Kerr modes with pair creation on an infinite decorated chain of three sites per cell

The a are boson annihilation operators, with no limit on the numbers n = a†a. H is the sum of h over all shifts of the site numbers by multiples of 3. Enclose the ground-state energy per cell, e₀, for
  (a) h = a₁†a₁ − 4a₂†a₂ + a₃†a₃ + a₁†²a₁² + 3a₂†²a₂² + a₃†²a₃² − (12a₁ + 4a₂ + 12a₃ + 4a₁a₂ + 4a₂a₃ + a₂a₅ + h.c.)
  (b) h = −4a₁†a₁ + 2a₂†a₂ − 4a₃†a₃ + a₁†²a₁² + 3a₂†²a₂² + 2a₃†²a₃² − (12a₁ + 4a₂ + 4a₃ + 3a₁a₂ + a₂a₃ + a₂a₅ + h.c.)
  (c) h = −8a₁†a₁ − 8a₂†a₂ − 4a₃†a₃ + 2a₁†²a₁² + 2a₂†²a₂² + 3a₃†²a₃² − (4a₁ + 4a₂ + 6a₁a₂ + a₂a₃ + 6a₂a₅ + h.c.)
  (d) h = a₁†a₁ − 2a₂†a₂ + a₃†a₃ + 3a₁†²a₁² + a₂†²a₂² + 3a₃†²a₃² − (2a₁ + 12a₂ + 2a₃ + 3a₁a₂ + 3a₂a₃ + 4a₂a₅ + h.c.)

Bounds are rounded outwards (lower ones down, upper ones up). Percentages come from the rounded numbers as printed.

(a) With |A|² = A†A, put each term that changes the n's into a square:
  4|a₁ − a₂†|² = 4 + 4a₁†a₁ + 4a₂†a₂ − (4a₁a₂ + h.c.)
  (1/3)|4a₂ − 3a₃†|² = 3 + (16/3)a₂†a₂ + 3a₃†a₃ − (4a₂a₃ + h.c.)
  |a₂ − a₅†|² = 1 + a₂†a₂ + a₅†a₅ − (a₂a₅ + h.c.)
  6|−2 + a₁|² = 24 + 6a₁†a₁ − (12a₁ + h.c.)
  2|−2 + a₂|² = 8 + 2a₂†a₂ − (4a₂ + h.c.)
  6|−2 + a₃|² = 24 + 6a₃†a₃ − (12a₃ + h.c.)
Since a†²a² = n(n − 1), what is left, up to shifts, is −64 and a function of each whole number n:
  n₁(n₁ − 1) − 9n₁ ≥ −25, at n₁ = 5
  3n₂(n₂ − 1) − (52/3)n₂ ≥ −34, at n₂ = 3
  n₃(n₃ − 1) − 8n₃ ≥ −20, at n₃ = 4
The squares are nonnegative, so adding all this gives e₀ ≥ −143.

For an upper bound, take coherent states with α = (2, 1.8, 2) in every cell, which replace each a and a† by its α. Then ⟨h⟩ = 4 − 4·3.24 + 4 + 16 + 3·10.4976 + 16 − 24·2 − 8·1.8 − 24·2 − 8·3.6 − 8·3.6 − 2·3.24 = −115.9472.

Hence −143 ≤ e₀ ≤ −115.9472, a gap of 23% of the trial energy's depth below the vacuum (at 0).

(b) Take
  (1/2)|2a₁ − 3a₂†|² = 9/2 + 2a₁†a₁ + (9/2)a₂†a₂ − (3a₁a₂ + h.c.)
  |a₂ − a₃†|² = 1 + a₂†a₂ + a₃†a₃ − (a₂a₃ + h.c.)
  |a₂ − a₅†|² = 1 + a₂†a₂ + a₅†a₅ − (a₂a₅ + h.c.)
  (6/5)|−5 + 2a₁|² = 30 + (24/5)a₁†a₁ − (12a₁ + h.c.)
  (2/3)|−3 + 2a₂|² = 6 + (8/3)a₂†a₂ − (4a₂ + h.c.)
  (2/3)|−3 + 2a₃|² = 6 + (8/3)a₃†a₃ − (4a₃ + h.c.)
What is left, up to shifts, is −97/2 and
  n₁(n₁ − 1) − (54/5)n₁ ≥ −174/5, at n₁ = 6
  3n₂(n₂ − 1) − (49/6)n₂ ≥ −31/3, at n₂ = 2
  2n₃(n₃ − 1) − (23/3)n₃ ≥ −34/3, at n₃ = 2
So e₀ ≥ −3149/30 ≥ −104.9667.

For an upper bound, take coherent states with α = (2.4, 1.2, 1.4) in every cell. Then ⟨h⟩ = −4·5.76 + 2·1.44 − 4·1.96 + 33.1776 + 3·2.0736 + 2·3.8416 − 24·2.4 − 8·1.2 − 8·1.4 − 6·2.88 − 2·1.68 − 2·1.44 = −82.8384.

Hence −104.9667 ≤ e₀ ≤ −82.8384, a gap of 27% of the trial energy's depth below the vacuum (at 0).

(c) Take
  (1/2)|4a₁ − 3a₂†|² = 9/2 + 8a₁†a₁ + (9/2)a₂†a₂ − (6a₁a₂ + h.c.)
  (1/2)|a₂ − 2a₃†|² = 2 + (1/2)a₂†a₂ + 2a₃†a₃ − (a₂a₃ + h.c.)
  6|a₂ − a₅†|² = 6 + 6a₂†a₂ + 6a₅†a₅ − (6a₂a₅ + h.c.)
  2|−2 + a₁|² = 8 + 2a₁†a₁ − (4a₁ + h.c.)
  (4/3)|−3 + a₂|² = 12 + (4/3)a₂†a₂ − (4a₂ + h.c.)
What is left, up to shifts, is −65/2 and
  2n₁(n₁ − 1) − 18n₁ ≥ −50, at n₁ = 5
  2n₂(n₂ − 1) − (79/3)n₂ ≥ −301/3, at n₂ = 7
  3n₃(n₃ − 1) − 6n₃ ≥ −6, at n₃ = 1
So e₀ ≥ −1133/6 ≥ −188.8334.

For an upper bound, take coherent states with α = (2, 2.5, 1) in every cell. Then ⟨h⟩ = −8·4 − 8·6.25 − 4 + 2·16 + 2·39.0625 + 3 − 8·2 − 8·2.5 − 12·5 − 2·2.5 − 12·6.25 = −148.875.

Hence −188.8334 ≤ e₀ ≤ −148.875, a gap of 27% of the trial energy's depth below the vacuum (at 0).

(d) Take
  (3/2)|2a₁ − a₂†|² = 3/2 + 6a₁†a₁ + (3/2)a₂†a₂ − (3a₁a₂ + h.c.)
  (3/2)|a₂ − 2a₃†|² = 6 + (3/2)a₂†a₂ + 6a₃†a₃ − (3a₂a₃ + h.c.)
  4|a₂ − a₅†|² = 4 + 4a₂†a₂ + 4a₅†a₅ − (4a₂a₅ + h.c.)
  (1/3)|−3 + 2a₁|² = 3 + (4/3)a₁†a₁ − (2a₁ + h.c.)
  4|−3 + a₂|² = 36 + 4a₂†a₂ − (12a₂ + h.c.)
  (1/3)|−3 + 2a₃|² = 3 + (4/3)a₃†a₃ − (2a₃ + h.c.)
What is left, up to shifts, is −107/2 and
  3n₁(n₁ − 1) − (19/3)n₁ ≥ −20/3, at n₁ = 2
  n₂(n₂ − 1) − 17n₂ ≥ −81, at n₂ = 9
  3n₃(n₃ − 1) − (19/3)n₃ ≥ −20/3, at n₃ = 2
So e₀ ≥ −887/6 ≥ −147.8334.

For an upper bound, take coherent states with α = (1.2, 2.8, 1.2) in every cell. Then ⟨h⟩ = 1.44 − 2·7.84 + 1.44 + 3·2.0736 + 61.4656 + 3·2.0736 − 4·1.2 − 24·2.8 − 4·1.2 − 6·3.36 − 6·3.36 − 8·7.84 = −118.7328.

Hence −147.8334 ≤ e₀ ≤ −118.7328, a gap of 25% of the trial energy's depth below the vacuum (at 0).